Weighted clusters for the spin-1/2 Heisenberg model on a four-coordinated tetragonal net, J = (−1, 0.5)

Spins 1/2 sit on an infinite four-coordinated tetragonal net. Its 3D cell has four sites (A1 to A4), and A3(−1,0,0) is A3 shifted by (−1,0,0) cells. Each cell's eight bonds form two symmetry classes:
class 1, J₁ = −1: A1–A3, A1–A3(−1,0,0), A2–A4, A2–A4(0,1,0) (making chains)
class 2, J₂ = 0.5: A1–A2, A1–A2(−1,−1,0), A3–A4(1,0,1), A3–A4(0,1,1) (making chains)
H = Σ J Sᵢ·Sⱼ counts each bond once, with ħ = 1. Bound the ground-state energy per site, e.

Bounds are rounded outwards (lower ones down, upper ones up), and a tiny safety margin can shift even round values. Unless stated otherwise, gaps and percentages come from the printed numbers.

Let c₁, c₂ be the means of ⟨S·S⟩ over each class. Then e = −c₁ + 0.5 c₂. Adding angular momenta shows −c₁ ≥ −1/4 on a bond and 2c₂ ≥ −1 on a two-arm star (A1, A2, A2(−1,−1,0)). Multiplying by 1 and 0.25 and summing gives e ≥ −0.5000.

Any state bounds e from above. These repeat a unit along the given cell vectors, perhaps with commuting or disjoint gates on top, so that interval arithmetic can evaluate them on the infinite lattice.
optimized unit | repeated by | e ≤
four unentangled spins | (1,0,0) (0,1,0) (0,0,1) | −0.375 + 10⁻⁶
four spins with 8 commuting gates exp(−iθSᶻSᶻ), one a bond, in local axes | (1,0,0) (0,1,0) (0,0,1) | −0.3994
two 12-site clusters | (2,1,1) (1,−1,−1) (0,2,0) | −0.3976
one 16-site cluster joined by four 4-site gates | (2,−1,0) (1,0,1) (0,2,0) | −0.4003

For Anderson's cluster bound, spread one cell's total couplings, −4 for c₁ and 2 for c₂, over the matching terms in a cluster, to make an operator W. Averaged over its symmetry copies, ⟨W⟩ = 4e in the ground state, so e ≥ λ/4 for its lowest eigenvalue λ. The weights can be tuned, and other terms added with weights that cancel over equivalent places, since neither changes that average. These are six of 49 clusters tried with tuned weights, each the best trade-off of bound and simplicity in its size range, except IV, picked as a weaker contrast:
I, a class-1 bond with four of its six neighbours: A1, A3, A2, A4(0,1,1), A2(−1,−1,0), A4(1,0,1)
II, a class-1 bond with four of its six neighbours and two further sites: A1, A3, A2, A4(0,1,1), A2(−1,−1,0), A4(1,0,1), A4, A2(0,0,1)
III, A1 with its four neighbours and six further sites: A1, A3, A3(−1,0,0), A2, A2(−1,−1,0), A4, A4(−1,0,0), A4(0,0,1), A4(0,1,1), A4(1,0,1), A4(−1,1,1)
IV, an octagon with four of its 16 neighbours: A1, A2, A4(0,1,0), A2(0,1,0), A1(0,1,0), A2(−1,0,0), A1(−1,0,0), A3(−1,0,0), A3(0,1,0), A4(−1,0,0), A1(1,1,0), A2(−1,−1,0)
V, A1 with its four neighbours and eight further sites: A1, A3, A3(−1,0,0), A2, A2(−1,−1,0), A4, A4(−1,0,0), A4(0,0,1), A4(0,1,1), A1(1,1,0), A1(−1,−1,0), A4(1,0,1), A4(−1,1,1)
VI, A1 with its four neighbours and nine further sites: A1, A3, A3(−1,0,0), A4(0,0,1), A4(0,1,1), A2(0,0,1), A2, A2(−1,−1,0), A4, A4(−1,0,0), A1(1,1,0), A1(−1,−1,0), A4(1,0,1), A4(−1,1,1)

The table has certified lower bounds on e, with the number of free weights in brackets. The gap is from a row's best bound to the best trial state's energy, relative to that energy's magnitude, 0.4003.
cluster | sites | bonds by class | equal weights | tuned weights | added pair terms | added four-site terms | gap | seconds
I | 6 | 1+4 | −0.4489 | −0.4489 (1) | none free | none free | 12% | <0.1
II | 8 | 3+4 | −0.4490 | −0.4417 (2) | −0.4368 (4) | −0.4367 (5) | 9.1% | 0.2
III | 11 | 4+6 | −0.4418 | −0.4325 (3) | −0.4265 (11) | −0.4264 (30) | 6.5% | 0.8
IV | 12 | 8+6 | −0.4562 | −0.4507 (2) | −0.4420 (4) | −0.4419 (14) | 10% | 0.8
V | 13 | 4+8 | −0.4477 | −0.4293 (4) | −0.4257 (15) | not run | 6.3% | 2
VI | 14 | 6+8 | −0.4474 | −0.4286 (5) | −0.4238 (20) | not run | 5.9% | 3
On VI, tuned weights close 40% of the gap from −0.4474 and added pair terms 10%. The 11 sites of III beat the 12 of IV by 0.0155.

Number the sites of VI from 1 to 14. Each row's terms share its weight evenly.
for | terms | equal weight | mean in a ground state of that W | tuned weight
c₁ | 1–2, 1–3 | −4/3 | 0.218 | −3
c₁ | 4–6, 5–6 | −4/3 | 0.242 | −0.3
c₁ | 7–9, 8–10 | −4/3 | 0.240 | −0.7
c₂ | 1–7, 1–8 | 0.5 | −0.290 | 1
c₂ | 2–5, 3–4 | 0.5 | −0.377 | 0.4
c₂ | 2–13, 3–14 | 0.5 | −0.500 | 0.4
c₂ | 7–11, 8–12 | 0.5 | −0.544 | 0.2
Equal weights let c₂ be −0.544 on 7–11 but −0.290 on the equivalent 1–7. Tuning gives these two terms the weights 0.10 and 0.50, and both means become −0.391 in a mixture of the tuned W's lowest states. For total Sᶻ = 0, 1, 2, 3, 4, W's lowest levels are −1.7150, −1.7150, −1.7150, −1.6731, −1.6131, and no other sector goes below the least of them. With these rounded weights, interval Cholesky factorization proves W ≥ −1.7150, so e ≥ −0.4288. The table's −0.4286 comes from a separate certificate, with the weights tuned to seven decimals.

That optimum still tells apart operators that the lattice makes equivalent. Added terms equalize the sets (a), (b) and (c) in turn, each the best of up to four tried, using seven of the 15 further free weights.
set | added terms | mean just before its turn | weight
(a) | S·S on 1–4, 1–5 | −0.268 | −0.03
(a) | S·S on 1–9, 1–10 | −0.242 | 0.27
(a) | S·S on 2–6, 3–6 | −0.221 | 0.07
(a) | S·S on 2–7, 3–8 | −0.288 | −0.31
(b) | S·S on 1–13, 1–14 | −0.276 | 0.18
(b) | S·S on 2–8, 3–7 | −0.311 | −0.15
(b) | S·S on 9–11, 10–12 | −0.331 | −0.03
(c) | S·S on 4–10, 5–9 | 0.242 | 0.05
(c) | S·S on 6–7, 6–8 | 0.220 | −0.21
(c) | S·S on 9–13, 10–14 | 0.241 | 0.16
The seven earlier weights are now −3.75, 0.07, −0.32, 1.28, 0.32, 0.25, 0.15. With this rounding, W ≥ −1.6974, so e ≥ −0.4244, a gain of 0.0044. With unrounded weights, the three steps bring 68.2%, 21.3% and 10.5% of the gain. The table's −0.4238 comes from a separate certificate, with all 20 free weights tuned to seven decimals.

The best lower bound is the table's entry for VI with added pair terms, whose certificate isn't printed. So −0.4238 ≤ e ≤ −0.4003, which is 0.0253 to 0.0488 below the unentangled state's −0.375. Quantum Monte Carlo on 1024 sites at temperature 1/40 gives an uncertified −0.4052 ± 0.0001, 79% of the way from the lower bound to the upper.
uncertified mean | optimum of cluster VI | best trial state | difference × coefficient in e
c₁ | 0.2342 | 0.2306 | 0.0036
c₂ | −0.3792 | −0.3395 | 0.0199
The last column adds up to 0.0235, which is cluster VI's gap.

Retuning cluster V, without added terms, at other values of J₂ gives these bounds, beside its uncertified means:
J₂ | e ≥ | c₁ | c₂
−0.1 | −0.2751 | 0.25 | 0.25
0.1 | −0.2825 | 0.25 | −0.34
0.3 | −0.3533 | 0.24 | −0.37
0.7 | −0.5089 | 0.23 | −0.40
0.9 | −0.5910 | 0.22 | −0.42
1.3 | −0.7608 | 0.20 | −0.43
Used as a trial state at another J₂, the original ground state has energy e + (c₂)(J₂ − 0.5), which can't be below that row's bound. Since e ≤ −0.4003, J₂ = 1.3 gives c₂ ≥ (−0.7608 + 0.4003)/0.8 ≥ −0.451 and J₂ = 0.1 gives c₂ ≤ (−0.2825 + 0.4003)/(−0.4) ≤ −0.294.